Slowest relaxation of exchange of quanta between equally spaced levels

N particles react by
A + C ⇌ 2B, k = 3 forward, 1 back
at rates k·nn′/N, or k·n(n − 1)/N for like reactants. Bound the master equation's least nonzero decay rate Δ, over all compositions, as N → ∞.

Write dp/dt = −Hp/N. Detailed balance holds at A:B:C = 1:3:3, so H is similar to a sum of positive terms hᵢⱼ, one for each pair of particles. It conserves n(B) + 2n(C). Two particles: H = [[3,−2], [−3,2]] on AC,BB; and H = 0 on any other pair. So a pair term has norm 5.

Upper bounds. The fractions obey a′ = −3ac + b², b′ = 6ac − 2b², c′ = −3ac + b². Near an equilibrium, linear observables are eigenfunctions up to an error of order 1/√N, so each nonzero eigenvalue x of the linearized dynamics is at least Δ. Among the species present, its matrix is minus the Jacobian. For absent species it is instead minus the rate matrix of one such particle in that background, which counts as lost when a reaction leaves two of them. A search for equilibria with low x gave these examples. By composition A:B:C,
1:0:0 has [[0,0,0], [0,0,0], [0,0,3]], x²(x − 3) = 0, so Δ ≤ 3.
0:0:1 has [[3,0,0], [0,0,0], [0,0,0]], x²(x − 3) = 0, so Δ ≤ 3.
1:18:108 has [[324,−36,3], [−648,72,−6], [324,−36,3]]/127, x²(127x − 399) = 0, so Δ ≤ 399/127.
1:3:3 has [[9,−6,3], [−18,12,−6], [9,−6,3]]/7, x²(7x − 24) = 0, so Δ ≤ 24/7.
1:6:12 has [[36,−12,3], [−72,24,−6], [36,−12,3]]/19, x²(19x − 63) = 0, so Δ ≤ 63/19.

Lower bounds. H² sums products of pair terms that coincide (≥ 0), share one particle (T) or are disjoint (R ≥ 0). If T + tR ≥ κH for n particles and some fixed t, averaging over the n-subsets of N particles gives T + tR(n − 3)/(N − 3) ≥ κH(N − 2)/(n − 2). For large N the left side is at most H², so Δ ≥ κ/(n − 2). For n = 3, κ is the least generalized eigenvalue away from the zero mode. On the classes of connected states on which H acts, leaving out repeated spectra:
AAC,ABB: H = [[6,−2], [−6,2]], T = [[18,−6], [−18,6]], κ = 3
ABC,BBB: H = [[3,−6], [−3,6]], T = [[12,−24], [−12,24]], κ = 4
So Δ ≥ 3.

Lower bounds on Δ as n grows. Knabe's version uses only the n-particle gap ε and the pair term's norm, and the other columns are κ/(n − 2):
n | largest matrix | gap ε of H ≥ | Knabe (ε − 5)/(n − 2) | t = 0 | t = 1 | t = 100 | seconds
3 | 2 | 8 | 3 | 3 | 3 | 3 | 0.02
4 | 3 | 11 | 3 | 3 | 3 | 3 | 0.04
5 | 3 | 14 | 3 | 3 | 3 | 3 | 0.05
7 | 4 | 20 | 3 | 3 | 3 | 3 | 0.08
10 | 6 | 29 | 3 | 3 | 3 | 3 | 0.1
15 | 8 | 44 | 3 | 3 | 3 | 3 | 0.2
25 | 13 | 74 | 3 | 3 | 3 | 3 | 0.4

So Δ = 3 exactly. A worst state (uncertified) at n = 25, t = 100 has mean composition 96:<1:4%, against 100:0:0% for the nearest tied best equilibrium above.